Cutting 6-vinylfulvene into fragments: lower bounds in the Hubbard model

The molecule is C₈H₈, with the SMILES C=CC=C1C=CC=C1. Its eight carbons, numbered in that order, have one π orbital each, and the eight bonds are 1–2–…–8 and 4–8. The Hamiltonian is H = −Σ tᵢⱼhᵢⱼ + U Σ nᵢ↑nᵢ↓, where hᵢⱼ = Σσ (c†ᵢσ cⱼσ + h.c.) hops along a bond. The hopping tᵢⱼ is 0.9 on 2–3, 4–5, 4–8 and 6–7, and 1.1 on the other bonds, with U = 4.

We bound E₀, the lowest energy of this finite lattice model with eight π electrons, using interacting pieces of at most five atoms.

Bounds are rounded outwards (lower ones down, upper ones up). Gaps and percentages come from the printed numbers.

From above, the best determinant found, which breaks spin symmetry with |n↑ − n↓| up to 0.84, gives −3.523 and a Lanczos vector of spin 0 over 4900 determinants gives E₀ ≤ −4.772, with a hopping energy of −8.00. For a lower bound, put xᵢ = nᵢ − 1 and qᵢ = xᵢ²/2. Since Σxᵢ = 0, the on-site terms equal 4Σqᵢ, and any multiple μΣxᵢ can be subtracted. If H is cut into pieces, E₀ is at least the sum of their lowest eigenvalues, each taken over all electron numbers N and spins S (Anderson's bound).

Start with the bonds. Each term is shared equally among those of the eight pieces that contain it. Here μ = 0. Like pieces share a row.

piece | how many | N, S | energy ≥
−1.1h₁₂ + 4q₁ + 2q₂ | 1 | 2, 0 | −1.16271
−0.9h₂₃ + 2(q₂ + q₃) | 2 | 2, 0 | −1.05913
−1.1h₃₄ + 2q₃ + (4/3)q₄ | 1 | 2, 0 | −1.51921
−0.9h₄₅ + (4/3)q₄ + 2q₅ | 2 | 2, 0 | −1.15022
−1.1h₅₆ + 2(q₅ + q₆) | 2 | 2, 0 | −1.41661

So E₀ ≥ −1.16271 − 2×1.05913 − 1.51921 − 2×1.15022 − 2×1.41661 = −9.93384. The pieces' ground states disagree: ⟨q₃⟩ is 0.129 in {2, 3} but 0.161 in {3, 4} (the symmetry-averaged trial state has 0.104). Moving a little of a term to the piece where it contributes the higher energy raises the sum.

The next table tunes the shares, then adds a free-electron piece that spans the whole graph (its minimum is −Σ|one-electron levels|), and then lets overlapping pieces trade terms Sᵢ·Sⱼ, xᵢxⱼ and longer hops that cancel in the sum. Each entry has its own tuned μ. A piece that lies inside a larger one is dropped. A linking piece is a bond that those rings miss, with its neighbours if that makes at most six.

pieces | how many | atoms in each | equal | tuned | free piece | trades | gap/hopping energy | seconds
bonds | 8 | 2 | −9.934 | −9.889 | −7.826 | −7.826 | 38% | 1.4
stars (an atom and its neighbours) | 7 | 3–4 | −6.391 | −5.543 | −5.543 | −5.473 | 8.8% | 2.3
connected triples | 9 | 3 | −6.677 | −5.884 | −5.866 | −5.776 | 13% | 2.3
pentagons with linking pieces | 3 | 4–5 | −5.701 | −4.955 | −4.955 | −4.905 | 1.7% | 4.5
connected sets of four | 11 | 4 | −6.679 | −5.354 | −5.354 | −5.008 | 3.0% | 5.7
bonds with all their neighbours | 7 | 4–5 | −6.279 | −5.296 | −5.296 | −4.954 | 2.3% | 6.3

For the pentagons with linking pieces, the three steps remove 80%, 0% and 5% of the equal shares' gap.

Here is a whole certificate on the pentagons with linking pieces, with the shares from the column “trades” rounded. Here μ = −0.23. One piece is left with no terms. A piece's slack is its mean in the trial state less its bound.

piece | copies | N, S | energy ≥ | slack
−1.1h₁₂ − 0.79h₂₃ − 0.03h₂₄ − 0.67h₃₄ + 4q₁ + 3.88q₂ + 2.67q₃ + 0.32q₄ + 0.23x₁ + 0.18x₂ + 0.09x₃ − 0.03x₄ − 0.3x₂x₃ − 0.72x₂x₄ − 1.28x₃x₄ + 0.11S₂·S₃ + 0.41S₂·S₄ − 0.51S₃·S₄ | 1 | 4, 0 | −1.438 | 0.023
−0.11h₂₃ + 0.03h₂₄ − 0.43h₃₄ − 0.37(h₄₅ + h₄₈) + 0.02h₅₈ + 0.12q₂ + 1.33q₃ + 3.73q₄ + 0.1(q₅ + q₈) + 0.05x₂ + 0.14x₃ + 0.18x₄ + 0.02(x₅ + x₈) + 0.3x₂x₃ + 0.72x₂x₄ + 1.28x₃x₄ + 0.22(x₄x₅ + x₄x₈) − 0.07x₅x₈ − 0.11S₂·S₃ − 0.41S₂·S₄ + 0.51S₃·S₄ − 0.04(S₄·S₅ + S₄·S₈) + 0.05S₅·S₈ | 1 | 3, 1/2 | −0.997 | 0.098
−0.53(h₄₅ + h₄₈) − 1.1(h₅₆ + h₇₈) − 0.02h₅₈ − 0.9h₆₇ − 0.05q₄ + 3.9(q₅ + q₈) + 4(q₆ + q₇) + 0.08x₄ + 0.21(x₅ + x₈) + 0.23(x₆ + x₇) − 0.22(x₄x₅ + x₄x₈) + 0.07x₅x₈ + 0.04(S₄·S₅ + S₄·S₈) − 0.05S₅·S₈ | 1 | 4, 0 | −2.477 | 0.018

So E₀ ≥ −1.438 − 0.997 − 2.477 = −4.912. The slacks add up to 0.139, which is this certificate's gap up to rounding, and 71% of that lies in the piece on {2, 3, 4, 5, 8}. The best entry in the table of all the cuts gives −4.905 ≤ E₀ ≤ −4.772.